Lower bounds from smaller clusters, for charges (+3, +1, −1, −3) of masses (10, 3, 1.5, 1)

Four point charges move in continuous three-dimensional space, with H = Σ pᵢ²/2mᵢ + Σᵢ<ⱼ qᵢqⱼ/rᵢⱼ and ħ = 1. Particles 1 to 4 have charges +3, +1, −1, −3 and masses 10, 3, 1.5, 1. E is the bottom of the spectrum, at zero total momentum. Labels such as 13 name groups of particles. Bound E by splitting H.

Bounds are rounded outwards (lower ones down, upper ones up). Gaps, and percentages of them, come from the printed numbers.

If H is split into pieces, E is at least the sum of their ground energies. An attraction −g/r with kinetic energy νk²/2, where the momentum k is conjugate to the separation, has the ground energy −g²/(2ν). An isolated pair has ν = 1/mᵢ + 1/mⱼ:
attracting pairs | g | ν | energy alone
13 | 3 | 23/30 | −5.870
14 | 9 | 1.1 | −36.82
23 | 1 | 1 | −0.5
24 | 3 | 4/3 | −3.375

Drop the repulsions (12, 34) and divide each particle's kinetic energy equally among its attractions. Rounded down, the pairs get ν₁₃ = 0.3833; ν₁₄ = 0.55; ν₂₃ = 0.5; ν₂₄ = 2/3, so E ≥ −½[9/0.3833 + 81/0.55 + 1/0.5 + 9/(2/3)] ≥ −93.13. Better, particle 1 gives all to 14; 2 gives all to 24; 3 gives 0.75 to 13 and 0.25 to 23; 4 gives 0.97 to 14 and 0.03 to 24. Then ν₁₃ = 0.5; ν₁₄ = 1.07; ν₂₃ = 1/6; ν₂₄ = 0.3633, and E ≥ −½[9/0.5 + 81/1.07 + 1/(1/6) + 9/0.3633] ≥ −62.24.

At zero total momentum p₁ can be eliminated, and any combination Σcₙpₙ with cⱼ − cᵢ = 1 (and c₁ = 0) is conjugate to the separation of i and j. A semidefinite program picks
k₁₃ = 0.134p₂ + p₃ + 0.029p₄, ν₁₃ = 0.653
k₁₄ = 0.202p₂ + 0.098p₃ + p₄, ν₁₄ = 1.056
k₂₃ = −0.401p₂ + 0.599p₃ − 0.021p₄, ν₂₃ = 0.261
k₂₄ = −0.739p₂ − 0.119p₃ + 0.261p₄, ν₂₄ = 0.615
To three decimals, Σνk² is 0.433p₂² + 0.765p₃² + 1.099p₄² + 0.2p₂·p₃ + 0.199p₂·p₄ + 0.2p₃·p₄, and twice the kinetic energy is 0.433p₂² + 0.767p₃² + 1.1p₄² + 0.2p₂·p₃ + 0.2p₂·p₄ + 0.2p₃·p₄. Unrounded, the latter minus the former is positive semidefinite. So E ≥ −½[9/0.653 + 81/1.056 + 1/0.261 + 9/0.615] ≥ −54.48.

A triple can also keep part of a repulsion. Each takes a positive part of the kinetic form, which fixes its three ν (rounded here, with their shares of the isolated values; the rest of each is spent in triples that lack that pair). Its energy is at least inf (hφ)/φ for its Hamiltonian h and any φ > 0 (Barta). Here log φ is a polynomial of 255 terms in compactified distances, and Bernstein expansions verify the infimum. With optimized shares:
134: potential −2.97/r₁₃ − 4.05/r₁₄ + 2.97/r₃₄, with ν₁₃ = 0.3990 (52%), ν₁₄ = 0.4943 (45%), ν₃₄ = 0.5517 (33%). Its pair 14 alone would have −16.59, and the triple is above −16.666.
234: potential −0.67/r₂₃ − 0.03/r₂₄ + 0.03/r₃₄, with ν₂₃ = 0.6492 (65%), ν₂₄ = 0.1233 (9.2%), ν₃₄ = 0.2153 (13%). Its pair 23 alone would have −0.346, and the triple is above −0.348.
123: potential −0.03/r₁₃ − 0.33/r₂₃ + 0.03/r₁₂, with ν₁₃ = 0.1218 (16%), ν₂₃ = 0.3204 (32%), ν₁₂ = 0.0472 (11%). Its pair 23 alone would have −0.170, and the triple is above −0.171.
124: potential −4.95/r₁₄ − 2.97/r₂₄ + 2.97/r₁₂, with ν₁₄ = 0.6057 (55%), ν₂₄ = 0.7572 (57%), ν₁₂ = 0.0411 (9.5%). Its pair 14 alone would have −20.23, and the triple is above −20.274.
So E ≥ −16.666 − 0.348 − 0.171 − 20.274 ≥ −37.46.

From above, the separately calculated fragments 14 + 23 give E ≤ −37.31, which 200 correlated Gaussians don't improve. Relative to that energy:
pieces | E ≥ | gap | seconds
pairs, equal shares | −93.13 | 150% | –
pairs, tuned shares | −62.24 | 67% | –
pairs, mixed momenta | −54.48 | 46% | 0.04
triples | −37.46 | 0.40% | 71
Thus −37.46 ≤ E ≤ −37.31, from the row for triples. Triples close 99% of the gap that pairs leave.

The rest is uncertified. The triples' own trial energies add up to −37.34, so up to about 80% of their gap comes from bounding them, and the rest from the splitting. With the repulsions dropped, the best triples would give about −53.4. The last column is the loss, relative to |E|, of the best splitting without that triple and its copies.
triple | loss without it
134 | 15%
234 | under 0.5%
123 | under 0.5%
124 | 21%